Frustrating spins 1/2 on an 11-site fragment of the face-centred cubic lattice

All 11 sites have spin s = 1/2. H = Σ J Sᵢ·Sⱼ over 22 bonds:
J = 1 on 1–3, 1–6, 2–3, 3–4, 3–5, 3–8, 3–9, 4–6, 5–6, 6–7, 6–10, 6–11
J = x on 1–4, 1–5, 2–8, 2–9, 4–9, 5–10, 7–10, 7–11, 8–9, 10–11
As x rises from 0, bound the first point x* at which the ground state's total spin changes.

Bounds are rounded outwards (lower ones down, upper ones up), and the intercepts and slopes of the states' lines are rounded up. Percentages come from the printed bounds.

Write H = A + xB. For x ≤ 0, Lieb–Mattis applies to the sublattices {1,2,4,5,7…11} and {3,6}, of spins 9×1/2 = 9/2 and 2×1/2 = 1, so S = 7/2. Let E be the lowest energy with S = 7/2, and F that of the other 5 sectors. Certified diagonalization (<0.1 s) gives, at x = 0:
S | multiplets | energy ≥ | slope ⟨B⟩ ≤
1/2 | 132 | −3.055 | 1.925
3/2 | 165 | −3.410 | 2.131
5/2 | 110 | −3.705 | 2.309
7/2 | 44 | −3.969 | 2.483
9/2 | 10 | −0.771 | 2.483
11/2 | 1 | 2.999 | 2.501

Split B into solvable pieces, with S(…) summing spins:
  0.5 S(2,8,9)² ≥ 0.5×(1/2)×(3/2) = 0.375; likewise S(7,10,11)²
  S₄·S(1,9) ≥ −(1/2)×(1 + 1) = −1; likewise S₅·S(1,10)
Subtract the squares' s(s+1) terms, 3×0.75 = 2.25. So B ≥ 2×0.375 − 2×1 − 2.25 = −3.5. By Weyl, F ≥ −3.705 − 3.5x while E's state at x = 0 gives E ≤ −3.968 + 2.483x, so x* ≥ 0.263/5.983 ≥ 0.0439.

E and F are concave, so they lie above their chords and below their states' lines ⟨A⟩ + x⟨B⟩. The spin holds while one of E's lines is under F's chords, and has changed once one of F's lines is under E's chords. A coarse scan first finds the spin changed at x = 0.5, so start there.
x = 0.5: E ≥ −2.729 with line −3.965 + 2.475x, and F ≥ −3.686 (S = 3/2) with line −2.915 − 1.539x.
  −3.968 + 2.483x minus F's chord is −0.263 at 0 and 0.9595 at 0.5, so x* ≥ 0.5×0.263/1.2225 ≥ 0.10.
  −2.915 − 1.539x minus E's chord is 1.054 at 0 and −0.9555 at 0.5, so x* ≤ 0.5×1.054/2.0095 ≤ 0.27.
x = 0.2: E ≥ −3.472 with line −3.967 + 2.48x, and F ≥ −3.364 (S = 5/2) with line −3.492 + 0.645x.
  [0, 0.2] is safe: at worst, at 0.2, −3.471 < −3.364.
  −3.968 + 2.483x minus F's chord is −0.1074 at 0.2 and 0.9595 at 0.5, so x* ≥ 0.2 + 0.3×0.1074/1.0669 ≥ 0.230.
  −3.492 + 0.645x minus E's chord is 0.109 at 0.2 and −0.4405 at 0.5, so x* ≤ 0.2 + 0.3×0.109/0.5495 ≤ 0.260.
x = 0.27: E ≥ −3.2984 with line −3.9676 + 2.4789x, and F ≥ −3.3405 (S = 3/2) with line −2.949 − 1.4497x.
  −3.9676 + 2.4789x minus F's chord is −0.10782 at 0.2 and 0.042203 at 0.27, so x* ≥ 0.2 + 0.07×0.10782/0.150023 ≥ 0.2503.
  −2.949 − 1.4497x minus E's chord is 0.23306 at 0.2 and −0.042019 at 0.27, so x* ≤ 0.2 + 0.07×0.23306/0.275079 ≤ 0.2594.
x = 0.255: E ≥ −3.3356 with line −3.9676 + 2.4791x, and F ≥ −3.3312 (S = 5/2) with line −3.4706 + 0.5472x.
  [0.2, 0.255] is safe: at worst, at 0.255, −3.335 < −3.332.
  −3.9676 + 2.4789x minus F's chord is −0.0042805 at 0.255 and 0.042203 at 0.27, so x* ≥ 0.255 + 0.015×0.0042805/0.0464835 ≥ 0.2563.
  −3.4706 + 0.5472x minus E's chord is 0.004536 at 0.255 and −0.024456 at 0.27, so x* ≤ 0.255 + 0.015×0.004536/0.028992 ≤ 0.2574.
x = 0.258: E ≥ −3.3281 with line −3.9676 + 2.4791x, and F ≥ −3.3296 (S = 5/2) with line −3.4699 + 0.5445x.
  −3.9676 + 2.4789x minus F's chord is −0.0042805 at 0.255 and 0.0015562 at 0.258, so x* ≥ 0.255 + 0.003×0.0042805/0.0058367 ≥ 0.2572.

So 0.2572 ≤ x* ≤ 0.2574. The width is 0.078% of the lower end, and Weyl's bound reached 17% of that end. To first order in x, S = 5/2 would cross at (−3.705 + 3.969)/(2.483 − 2.309) ≈ 1.52. Classical spins start to cant near 0.252. Further diagonalization finds a ground state with S = 5/2 at x = 0.258; S = 3/2 at x = 0.5; S = 1/2 at x = 1, 1.5, 2, 3, 5 and 10.